A ladder of bounds on the lowest ¹Ag and ³B₃u levels of two electrons on four charges 1/3 (60° rhombus, R = 5 bohr)

Two electrons move in the continuum around fixed point charges: X(1), X(2), X(3) and X(4) go round a rhombus of side R, whose angle at X(1) is 60°, where R = 5. In atomic units Ĥ = h₁ + h₂ + 1/r₁₂, with h = −∇²/2 − (1/3)/r_X(1) − (1/3)/r_X(2) − (1/3)/r_X(3) − (1/3)/r_X(4). Energies omit the Coulomb energy among the centres, 5·(1/9)/5 + (1/9)/8.66 ≈ 0.124. The point group is D2h, with X(1) at (4.33, 0, 0), X(2) at (0, 2.50, 0), X(3) at (−4.33, 0, 0) and X(4) at (0, −2.50, 0). In each of the sectors ¹Ag (totally symmetric) and ³B₃u (transforming like x), the levels are E₀ ≤ E₁ ≤ …, with each multiplet counted once. Enclose E₀.

Bounds are rounded outwards (lower ones and ρ down, upper ones up). Percentage gaps come from the printed numbers.

The simplest bound unites the centres. With the hydrogen-like g_A = −∇²/2 − (4/3)/r_A, h = (1/4)g_X(1) + (1/4)g_X(2) + (1/4)g_X(3) + (1/4)g_X(4), so dropping the repulsion and filling each g's shells gives at least −16/9 for singlets (1s²) and −10/9 for triplets (1s 2s). The states of h below −0.0483 are counted by the eigenvalues above 1 of its Birman–Schwinger kernel. Expanding that in 1540 Sturmians, with a bound on the rest, shows that eigenvalue number 29 is at most 0.962, so there are only 28: 7×ag + 5×b₃u + 5×b₂u + 4×b₁u + 2×b₁g + 2×b₂g + 2×b₃g + au. Gaussian orbitals |i⟩ approximate those, and b₁u + 3×ag + b₁g + b₂g + 2×b₃u + b₃g + b₂u more allow for correlation. Bounds on their residuals prove h ≥ Σ eᵢ|i⟩⟨i| − 0.0483(1 − P), where P projects on all 38. These are the main ones used below, with their radius about the centre of charge, their mean inverse distance from each kind of centre (which shows where they sit) and their e:

orbital | √⟨r²⟩ | ⟨1/r_X(1)⟩ | ⟨1/r_X(2)⟩ | e
1ag | 3.84 | 0.24 | 0.32 | −0.2787
1b₃u | 5.43 | 0.29 | 0.20 | −0.1993
2ag | 7.1 | 0.22 | 0.19 | −0.1342
3ag | 8.9 | 0.14 | 0.14 | −0.1104
4ag | 9.5 | 0.11 | 0.13 | −0.0884
2b₃u | 12 | 0.12 | 0.11 | −0.0874
3b₃u | 13 | 0.10 | 0.09 | −0.0597
4b₃u | 15 | 0.08 | 0.08 | −0.0551

¹Ag has 10·11/2 (ag⊗ag) + 7·8/2 (b₃u⊗b₃u) + 6·7/2 (b₂u⊗b₂u) + 5·6/2 (b₁u⊗b₁u) + 3·4/2 (b₁g⊗b₁g) + 3·4/2 (b₂g⊗b₂g) + 3·4/2 (b₃g⊗b₃g) + 1·2/2 (au⊗au) = 138 configurations. ³B₃u has 10·7 (ag⊗b₃u) + 6·3 (b₂u⊗b₁g) + 5·3 (b₁u⊗b₂g) + 3·1 (b₃g⊗au) = 106 configurations. Without repulsion a configuration has its bare energy, the sum of its e. A state with an electron outside P is only known to lie above −0.2787 − 0.0483 = −0.3270, a ceiling on every bound from these orbitals. Bazley's projection restores part of the repulsion: by Cauchy–Schwarz, 1/r₁₂ is at least the operator that is (Q r₁₂ Q)⁻¹ on a set Q of configurations and 0 elsewhere, so that replacement lowers every level.

Alone in Q, a configuration is lifted by 1/⟨r₁₂⟩, which is less than its true ⟨1/r₁₂⟩, while the others stay at their bare energies. The lowest few are:

sector | configuration | bare | ⟨r₁₂⟩ | bare + 1/⟨r₁₂⟩ | ⟨1/r₁₂⟩
¹Ag | (1ag)² | −0.2787 − 0.2787 = −0.5574 | 4.966 | −0.36 | 0.260
¹Ag | 1ag 2ag | −0.2787 − 0.1342 = −0.4129 | 7.234 | −0.27 | 0.199
¹Ag | (1b₃u)² | −0.1993 − 0.1993 = −0.3986 | 6.889 | −0.25 | 0.209
¹Ag | 1ag 3ag | −0.2787 − 0.1104 = −0.3891 | 8.916 | −0.28 | 0.148
¹Ag | 1ag 4ag | −0.2787 − 0.0884 = −0.3671 | 9.569 | −0.26 | 0.128
³B₃u | 1ag 1b₃u | −0.2787 − 0.1993 = −0.4780 | 7.118 | −0.34 | 0.161
³B₃u | 1ag 2b₃u | −0.2787 − 0.0874 = −0.3661 | 11.70 | −0.28 | 0.101
³B₃u | 1ag 3b₃u | −0.2787 − 0.0597 = −0.3384 | 12.64 | −0.26 | 0.0931
³B₃u | 1ag 4b₃u | −0.2787 − 0.0551 = −0.3338 | 14.22 | −0.26 | 0.0806
³B₃u | 1b₃u 2ag | −0.1993 − 0.1342 = −0.3335 | 9.677 | −0.23 | 0.129

With Q made of all configurations of the lowest orbitals (26 s in all), each sector's first two levels are bounded as follows:

orbitals | size of Q in ¹Ag | E₀ ≥ | E₁ ≥ | size of Q in ³B₃u | E₀ ≥ | E₁ ≥
1 | 1 | −0.4129 | −0.3986 | 0 | −0.4780 | −0.3661
2 | 2 | −0.4129 | −0.3891 | 1 | −0.3661 | −0.3384
3 | 3 | −0.4129 | −0.3891 | 1 | −0.3661 | −0.3384
4 | 4 | −0.4129 | −0.3891 | 1 | −0.3661 | −0.3384
6 | 9 | −0.3671 | −0.3626 | 3 | −0.3661 | −0.3384
9 | 15 | −0.3626 | −0.3460 | 6 | −0.3661 | −0.3384
13 | 22 | −0.3625 | −0.3460 | 12 | −0.3384 | −0.3377
28 | 78 | −0.3624 | ceiling | 55 | −0.3376 | ceiling
33 | 106 | −0.3618 | ceiling | 77 | −0.3372 | ceiling
38 | 138 | −0.3617 | ceiling | 106 | −0.3369 | ceiling

For a normalized ψ of K symmetrized correlated Gaussians, λ = ⟨Ĥ⟩ is an upper bound and r = (Ĥ − λ)ψ is the residual. If λ < ρ ≤ E₁, then (Ĥ − E₀)(Ĥ − ρ) ≥ 0, which gives Temple's E₀ ≥ λ − ‖r‖²/(ρ − λ). Even with half its kinetic energy, h is certified to stay above −0.35. So with T the electrons' kinetic energy and any s > 0, Ĥ + c ≥ (T + s)/2 for c = 0.7 + s/2. Dividing the product by Ĥ + c discounts the residual's short wavelengths, and gives the weighted bound E₀ ≥ λ − μ(ρ + c)/(ρ − λ) for a certified μ ≥ 2⟨r|(T + s)⁻¹|r⟩. Both norms are rounded up far enough to cover the rounding of λ.

¹Ag has ρ = −0.327, s = 0.2 and c = 0.8:

K | λ | ‖r‖² | μ | Temple's bound | weighted bound | seconds
4 | −0.3569 | 0.0116 | 0.00748 | −0.745 | −0.4753 | 0.4
8 | −0.3595 | 0.00687 | 0.00213 | −0.571 | −0.3905 | 0.9
16 | −0.36040 | 0.00343 | 0.000504 | −0.464 | −0.36754 | 2.0
32 | −0.36058 | 0.00185 | 8.47×10⁻⁵ | −0.4157 | −0.36178 | 4.1
64 | −0.360618 | 0.000635 | 1.08×10⁻⁵ | −0.3796 | −0.360770 | 11
128 | −0.3606219 | 0.000245 | 1.15×10⁻⁶ | −0.36791 | −0.3606381 | 34
256 | −0.36062230 | 0.000126 | 1.52×10⁻⁷ | −0.36437 | −0.36062444 | 140

In the last row ρ − λ = 0.03362230, so the weighted bound subtracts 1.52×10⁻⁷·0.473/0.03362230 ≤ 0.00000214.

³B₃u has ρ = −0.327, s = 0.2 and c = 0.8:

K | λ | ‖r‖² | μ | Temple's bound | weighted bound | seconds
2 | −0.3294 | 0.0119 | 0.0118 | −5.29 | −2.6550 | 0.09
4 | −0.3339 | 0.00833 | 0.00462 | −1.55 | −0.6507 | 0.2
8 | −0.3355 | 0.00592 | 0.00152 | −1.032 | −0.4201 | 0.5
16 | −0.33616 | 0.00283 | 0.000336 | −0.646 | −0.35352 | 1.1
32 | −0.33629 | 0.00153 | 5.84×10⁻⁵ | −0.501 | −0.33927 | 3.3
64 | −0.336315 | 0.000639 | 6.59×10⁻⁶ | −0.4050 | −0.336650 | 11
128 | −0.3363181 | 0.000252 | 6.52×10⁻⁷ | −0.3634 | −0.3363512 | 38

In the last row ρ − λ = 0.0093181, so the weighted bound subtracts 6.52×10⁻⁷·0.473/0.0093181 ≤ 0.0000331.

Here are the lower bounds together. In brackets is each one's gap to the best upper bound, relative to the ionization energy (the ion's ground energy, from a separate trial function, less this level's upper bound: −0.279 + 0.360 = 0.081 for ¹Ag, −0.279 + 0.336 = 0.057 for ³B₃u).

method | ¹Ag | ³B₃u
united centres | −1.778 (1750%) | −1.112 (1361%)
bare | −0.5574 (243%) | −0.4780 (249%)
Bazley, one configuration | −0.4129 (65%) | −0.3661 (52%)
Bazley, 38 orbitals | −0.3617 (1.3%) | −0.3369 (1.0%)
Temple | −0.36437 (4.6%) | −0.3634 (48%)
weighted | −0.36062444 (0.0026%) | −0.3363512 (0.058%)
E₀ ∈ | [−0.36062444, −0.36062230] | [−0.3363512, −0.3363181]

³B₃u − ¹Ag is in [0.02427110, 0.02430634], and the first row whose bound on ³B₃u proves that order is "Bazley, 38 orbitals". Adding at most 0.124 for the centres puts ¹Ag below −0.236, at least 0.124 below separated centres with one 1s electron on a charge 1/3 and one 1s electron on another charge 1/3 (−1/18 − 1/18 = −1/9), which is not the only way to break up. Adding at most 0.124 for the centres puts ³B₃u below −0.212, at least 0.100 below separated centres with one 1s electron on a charge 1/3 and one 1s electron on another charge 1/3. The lowest triplet is ³B₃u, as the same methods give at least −0.3270 in every other sector. The last trial functions have these means, which are not bounds (Σ runs over the electrons, and equivalent centres are averaged):

state | kinetic energy | r₁₂ | 1/r₁₂ | Σ1/r_X(1) | Σ1/r_X(2)
¹Ag | 0.136 | 7.67 | 0.152 | 0.461 | 0.512
³B₃u | 0.165 | 8.99 | 0.124 | 0.494 | 0.445